Does a stack of two dielectric layers reflect at every angle up to 45°?

An infinite stack of period 1 has thicknesses d = 0.7 and 0.3 and permittivities ε = 16 and 5. Let ν be the period over the vacuum wavelength, and λ = (2πν)². Light that has angle θ in vacuum obeys −(p u′)′ = λ w u, with p = 1 and w = ε − sin²θ for TE waves, or p = 1/ε and w = 1 − sin²θ/ε for TM waves. The first gap runs from ν₁ to ν₂. Is any frequency in it for both polarizations and all θ ≤ 45°?

Bounds are rounded outwards (lower ones down, upper ones up). Percentages come from the printed numbers.

As θ grows w falls, so by min–max every edge rises, and only ν₂ at 0° and ν₁ at 45° matter. At 0° the two polarizations have the same bands, so start there with TE. The edges are the two lowest antiperiodic eigenvalues λⱼ = 1/xⱼ, and by Hadamard's theorem the period's transfer matrix has (2 + tr T)/4 = Π(1 − λxⱼ). A layer with r = d/p, m = wd and φ² = λrm multiplies (u, pu′) by [[cos φ, r sin φ/φ], [−λm sin φ/φ, cos φ]]. The running product T is a power series with exact rational coefficients, shown here cut short and rounded:

through layer | r | m | T₁₁ | T₁₂ | T₂₁ | T₂₂
1 | 0.7 | 11.2 | 1 − 3.92λ + 2.5611λ² | 0.7 − 0.91467λ | −11.2λ + 14.635λ² | 1 − 3.92λ + 2.5611λ²
2 | 0.3 | 1.5 | 1 − 7.505λ + 8.0939λ² | 1 − 2.2707λ | −12.7λ + 23.147λ² | 1 − 5.195λ + 4.9023λ²

The full, unrounded product has
(2 + tr T)/4 ≈ 1 − 3.175 λ + 3.249040 λ² − 1.313987 λ³ + 0.2834170 λ⁴ − 0.03797368 λ⁵ + …

The xⱼ are the Green's operator's eigenvalues, all positive, and Newton's identities give its traces sₙ = Σ xⱼⁿ:
s₁ = Σr Σm/4 = 1×12.7/4 = 3.175
s₂ ≈ 3.175 s₁ − 3.249040 × 2 ≈ 3.582545
s₃ ≈ 3.175 s₂ − 3.249040 s₁ + 1.313987 × 3 ≈ 5.000839
s₄ ≈ 3.175 s₃ − 3.249040 s₂ + 1.313987 s₁ − 0.2834170 × 4 ≈ 7.276073
s₅ ≈ 3.175 s₄ − 3.249040 s₃ + 1.313987 s₂ − 0.2834170 s₁ + 0.03797368 × 5 ≈ 10.85104

Since x₁ ≤ s₁, ν₁ ≥ 0.0893 (Lyapunov, Krein). The ratio sₙ/sₙ₋₁ bounds x₁ from below, being a weighted mean of the xⱼ. Likewise the roots of (s₃ − xs₂)(s₅ − xs₄) = (s₄ − xs₃)² are Ritz values, and bound x₁ and x₂ from below. From these s₂ to s₅, x² − 2.35044x + 1.24998 ≈ 0, so x₁ ≥ 1.5373 and x₂ ≥ 0.813. Each leaves less of s₅ for the other: x₁⁵ + x₂⁵ ≤ s₅, with x₂ ≤ x₁, gives x₁ ≤ 1.6004 and x₂ ≤ 1.18. The exact traces confirm all four. Without rounding, in terms of ν = 1/(2π√x), and ending at other traces, against a true gap of about 0.030204 (uncertified, from the roots of 2 + tr T):

last trace | ν₁ | ν₂ | share of the gap proved
1 | ≥ 0.0893 | ≥ 0.126 | none
2 | [0.115, 0.150] | ≥ 0.137 | none
3 | [0.121, 0.135] | ≥ 0.138 | 9.93%
4 | [0.1241, 0.1315] | [0.140, 0.327] | 28.1%
5 | [0.1258, 0.1284] | [0.146, 0.177] | 58.3%
6 | [0.12666, 0.12700] | [0.1541, 0.1594] | 89.7%
7 | [0.126787, 0.126819] | [0.15656, 0.15732] | 98.5%
8 | [0.1267989, 0.1268018] | [0.15694, 0.15705] | 99.8%
9 | [0.1267999, 0.1268003] | [0.156995, 0.157011] | 99.97%

For TM at 45°:

through layer | r | m | T₁₁ | T₁₂ | T₂₁ | T₂₂
1 | 11.2 | 0.678125 | 1 − 3.7975λ + 2.4035λ² | 11.2 − 14.177λ | −0.678125λ + 0.85839λ² | 1 − 3.7975λ + 2.4035λ²
2 | 1.5 | 0.27 | 1 − 5.0172λ + 4.5356λ² | 12.7 − 22.243λ | −0.948125λ + 2.0393λ² | 1 − 7.024λ + 7.2113λ²

The full, unrounded product has
(2 + tr T)/4 ≈ 1 − 3.010297 λ + 2.936727 λ² − 1.133975 λ³ + 0.2336254 λ⁴ − 0.02990204 λ⁵ + …

s₁ = Σr Σm/4 = 12.7×0.948125/4 = 3.010296875
s₂ ≈ 3.010297 s₁ − 2.936727 × 2 ≈ 3.188434
s₃ ≈ 3.010297 s₂ − 2.936727 s₁ + 1.133975 × 3 ≈ 4.159638
s₄ ≈ 3.010297 s₃ − 2.936727 s₂ + 1.133975 s₁ − 0.2336254 × 4 ≈ 5.637285
s₅ ≈ 3.010297 s₄ − 2.936727 s₃ + 1.133975 s₂ − 0.2336254 s₁ + 0.02990204 × 5 ≈ 7.816014

From these s₂ to s₅, x² − 2.19170x + 1.09126 ≈ 0, so x₁ ≥ 1.4269 and x₂ ≥ 0.764. Then x₁ ≤ 1.4985 and x₂ ≤ 1.14. The exact traces confirm all four. Without rounding, in terms of ν = 1/(2π√x), and ending at other traces, against a true gap of about 0.028255:

last trace | ν₁ | ν₂ | share of the gap proved
1 | ≥ 0.0917 | ≥ 0.129 | none
2 | [0.119, 0.155] | ≥ 0.141 | none
3 | [0.125, 0.140] | ≥ 0.142 | 7.08%
4 | [0.1282, 0.1363] | [0.144, 0.349] | 27.3%
5 | [0.1300, 0.1333] | [0.149, 0.182] | 55.6%
6 | [0.13112, 0.13159] | [0.1565, 0.1623] | 88.2%
7 | [0.131293, 0.131339] | [0.15909, 0.15992] | 98.2%
8 | [0.1313105, 0.1313147] | [0.15950, 0.15962] | 99.8%
9 | [0.1313121, 0.1313125] | [0.159558, 0.159574] | 99.97%

So ν₁ at 45° lies in [0.1313121, 0.1313125] for TM, and nine traces likewise put it in [0.12888, 0.12889] for TE, against [0.156995, 0.157011] for ν₂ at 0°. Hence 0.1313125 < ν < 0.156995 is in the gap throughout, which is 85% of the gap proved at 0°.